Necessary and sufficient conditions for the Gaussian well to bind in two dimensions

In the continuum in two dimensions, H = −∇² − g v(r) (ħ = 1, mass ½), with v(r) = e^(−r²). For angular momenta m = 1, 2, 3, 4, 5, 6 and 8, bound the coupling at which the first bound state appears.

Bounds and their coefficients are rounded outwards (lower bounds down, sufficient couplings up). The table of lower bounds and the errors come from the printed numbers.

With t = ln r and λ = m, a sector binds exactly when some w(t), which stands for the radial function, has ∫(w′² + λ²w²) dt < g∫q w² dt, where q = r²v. Hölder's inequality and the sharp Sobolev inequality on the line then require g^p I(p) ≥ C(2λ)^(2p−1), with I(p) = ∫q^p dt and C = p^p Γ(p)²/((p − 1)^(p−1) Γ(2p)) (Glaser–Martin–Grosse–Thirring). p = 1 is Bargmann's condition.

I(1) = ∫ r e^(−r²) dr = 1/2 = 0.5, so g ≥ 4λ
I(5/4) = ∫ r^(3/2) e^(−5r²/4) dr ≈ 0.342889, so g ≥ 6.0707λ^(6/5)
I(3/2) = ∫ r²e^(−3r²/2) dr = √6 √π/18 ≈ 0.241200, so g ≥ 6.5906λ^(4/3)
I(2) = ∫ r³e^(−2r²) dr = 1/8 = 0.125, so g ≥ 6.5319λ^(3/2)
I(3) = ∫ r⁵e^(−3r²) dr = 1/27 ≈ 0.0370370, so g ≥ 5.7929λ^(5/3)
I(4) = ∫ r⁷e^(−4r²) dr = 3/256 ≈ 0.0117187, so g ≥ 5.2151λ^(7/4)
I(6) = ∫ r¹¹e^(−6r²) dr = 5/3888 ≈ 0.00128601, so g ≥ 4.5243λ^(11/6)
p → ∞ is Hardy's bound. q peaks at r ≈ 1.00, where dq/dr = (2r − 2r³)e^(−r²) vanishes, and q ≤ 0.36788 gives g ≥ 2.7182λ².

The resulting lower bounds on g are:
m | p = 1 | 5/4 | 3/2 | 2 | 3 | 4 | 6 | ∞
1 | 4.00 | 6.07 | 6.59 | 6.53 | 5.79 | 5.21 | 4.52 | 2.71
2 | 8.00 | 13.9 | 16.6 | 18.47 | 18.39 | 17.5 | 16.1 | 10.8
3 | 12.0 | 22.6 | 28.5 | 33.9 | 36.14 | 35.66 | 33.9 | 24.4
4 | 16.0 | 32.0 | 41.8 | 52.2 | 58.38 | 59.00 | 57.4 | 43.4
5 | 20.0 | 41.8 | 56.3 | 73.0 | 84.6 | 87.18 | 86.4 | 67.9
6 | 24.0 | 52.1 | 71.8 | 95.9 | 114.7 | 119.9 | 120.82 | 97.8
8 | 32.0 | 73.6 | 105 | 147 | 185 | 198.4 | 204.74 | 173

Any trial w gives a sufficient coupling, the left side's integral over the right's. Calogero's has a kink at r = R, and the Sobolev optimizers are smooth.
m = 1: min(r/R, R/r) with R = 0.91 gives 2/0.24384, or 8.21. √sech(2 ln(r/0.88)) gives (3π/4)/0.347940, or 6.772.
m = 2: min(r/R, R/r)² with R = 0.95 gives 4/0.15518, or 25.8. sech(2 ln(r/0.91)) gives (16/3)/0.280805, or 19.00.
m = 3: min(r/R, R/r)³ with R = 0.97 gives 6/0.11202, or 53.6. sech²(3 ln(r/0.92)/2) gives (48/5)/0.263848, or 36.385.
m = 4: min(r/R, R/r)⁴ with R = 0.98 gives 8/0.087028, or 92.0. sech³(4 ln(r/0.93)/3) gives (512/35)/0.246420, or 59.37.
m = 5: min(r/R, R/r)⁵ with R = 0.99 gives 10/0.070907, or 141.1. sech³(5 ln(r/0.95)/3) gives (128/7)/0.208356, or 87.77.
m = 6: min(r/R, R/r)⁶ with R = 0.99 gives 12/0.059725, or 201. sech⁵(6 ln(r/0.95)/5) gives (2048/77)/0.218412, or 121.78.
m = 8: min(r/R, R/r)⁸ with R = 1 gives 16/0.045290, or 354. sech⁵(8 ln(r/0.96)/5) gives (8192/231)/0.172663, or 205.39.

A validated node count gives the true thresholds, and relative errors are measured from the middle of its interval. The table has them for the better upper bound and for the best finite p above. Its last columns share out the latter's loss, unless that is negligible, between the two inequalities, in the true state (uncertified).
m | between | upper bound's error | p | its error | Hölder's share | Sobolev's
1 | 6.7192 and 6.7193 | 0.79% | 3/2 | 1.9% | 72% | 28%
2 | 18.825 and 18.826 | 0.93% | 2 | 1.9% | 68% | 32%
3 | 36.3278 and 36.3279 | 0.16% | 3 | 0.52% | 76% | 24%
4 | 59.242 and 59.243 | 0.22% | 4 | 0.41% | 69% | 31%
5 | 87.579 and 87.580 | 0.22% | 4 | 0.46% | 68% | 32%
6 | 121.345 and 121.346 | 0.36% | 6 | 0.43% | 59% | 41%
8 | 205.171 and 205.172 | 0.11% | 6 | 0.21% | 66% | 34%